The one-dimensional soft-Coulomb model of [Li–He–He]³⁺

Four electrons on a continuous line repel by w(r) = 1/√(r² + 1), in atomic units. Fixed nuclei of charges 3, 2 and 2 at x = −4, 0 and 4 attract each with v(x) = −3/√((x + 4)² + 1) − 2/√(x² + 1) − 2/√((x − 4)² + 1). E is the lowest singlet. Nuclear repulsion is not included.

Bounds, including those on v, orbital energies and Onsager's cost, are rounded outwards (lower ones down, upper ones up). Gaps and the percentage recovered come from the printed numbers.

Cutting the line at ±10 with Neumann conditions can only lower E, and v ≥ −0.835 outside. With one, two, three or four electrons out there, their repulsion dropped and the rest bounded as below, the energy is at least −7.680 − 0.835 = −8.515, −5.600 − 2 × 0.835 = −7.270, −3.103 − 3 × 0.835 = −5.608 or −4 × 0.835 = −3.340. So a lower bound for |x| < 10 holds on the whole line, up to −8.515.

At the nuclei, v(−4) = −3 − 2/√17 − 2/√65 = −3.733, v(0) = −3/√17 − 2 − 2/√17 = −3.213 and v(4) = −3/√65 − 2/√17 − 2 = −2.857. Inside the cuts, orbitals 1 to 6 have energies of at least −3.103, −2.750, −2.403, −2.222, −1.893, −1.597. Dropping w gives E ≥ −2 × 3.103 − 2 × 2.750 = −11.706.

Onsager: w is positive definite, so the four electrons with countercharges 1.6, 1.1 and 0.8 at −4, 0 and 4 have energy ≥ 0, self-terms included. In place of their repulsion, v becomes −1.4/√((x + 4)² + 1) − 0.9/√(x² + 1) − 1.2/√((x − 4)² + 1), at a cost of ½(4 + 1.6² + 1.1² + 0.8²)w(0) + 2.64w(4) + 1.28w(8) ≤ 5.005. The new levels inside the cuts give E ≥ −2 × 1.397 − 2 × 1.289 − 5.005 = −10.377, recovering 60% of w's effect (about 2.21).

A preliminary trial state gives E ≤ −9.48. Bazley's inequality w ≥ P[P(w + c)⁻¹P]⁻¹P − c holds for any projection P and shift c > 0. If P keeps the orbital products with energy under the cutoff −9.48 + 6c, all others stay at or above −9.48, and a finite matrix gives the bound. Projected singly, the pairs in the orbitals (1,1,2,2), even or odd under exchange, would trade means for harmonic means:
pair | number | ⟨w⟩ | 1/⟨1/(w + 0.1)⟩ − 0.1
(1,1) even | 1 | 0.769 | 0.711
(1,2) odd | 3 | 0.307 − 0.020 ≈ 0.287 | 0.265
(1,2) even | 1 | 0.307 + 0.020 ≈ 0.327 | 0.281
(2,2) even | 1 | 0.698 | 0.602
First order is about −11.706 + 0.769 + 3 × 0.287 + 0.327 + 0.698 ≈ −9.051. The cutoff −8.88 keeps 126 singlets and gives −9.504. The best trial state's main configurations in the first eight orbitals have these uncertified weights.
orbitals | energy | in that matrix's lowest state | in the best trial state
(1,1,2,3) | −2 × 3.103 − 2.750 − 2.403 = −11.359 | 0.8029 | 0.8011
(1,1,2,2) | −2 × 3.103 − 2 × 2.750 = −11.706 | 0.1013 | 0.1012
(1,1,2,4) | −2 × 3.103 − 2.750 − 2.222 = −11.178 | 0.0454 | 0.0451
(1,1,2,5) | −2 × 3.103 − 2.750 − 1.893 = −10.849 | 0.0140 | 0.0137
(1,1,3,4) | −2 × 3.103 − 2.403 − 2.222 = −10.831 | 0.0097 | 0.0099
(1,1,2,6) | −2 × 3.103 − 2.750 − 1.597 = −10.553 | 0.0042 | 0.0040
(1,2,3,4) | −3.103 − 2.750 − 2.403 − 2.222 = −10.478 | 0.0042 | 0.0038
all others | – | 0.0183 | 0.0212

Rayleigh–Ritz with walls at ±10 gives upper bounds, and gaps are relative to w's effect, 2.21.
c | cutoff | Neumann states | lower | upper | gap | time
0.1 | −8.88 | 126 | −9.504 | −9.490 | 0.63% | 60 ms
0.3 | −7.68 | 419 | −9.4964 | −9.4923 | 0.19% | 0.14 s
0.5 | −6.48 | 1060 | −9.4944 | −9.4927 | 0.077% | 0.53 s
With fewer states, Neumann cuts at ±5 give −9.939 inside but only −11.462 outside, and walls there give −8.904. Neumann cuts at ±7 give −9.501 inside and −9.095 outside, and walls there give −9.487. Altogether −9.4944 ≤ E ≤ −9.4927.

Moving the three nuclei gives:
spacings | nuclear repulsion | that plus E
3, 3 | 10w(3) + 6w(6) = 4.1487 | [−6.2625, −6.2589]
3.5, 3.5 | 10w(3.5) + 6w(7) = 3.5957 | [−6.2909, −6.2872]
4, 4 | 10w(4) + 6w(8) = 3.16956 | [−6.3249, −6.3231]
4.5, 4.5 | 10w(4.5) + 6w(9) = 2.8319 | [−6.3670, −6.3627]
5.5, 5.5 | 10w(5.5) + 6w(11) = 2.3321 | [−6.4414, −6.4365]
The total falls at each step outwards.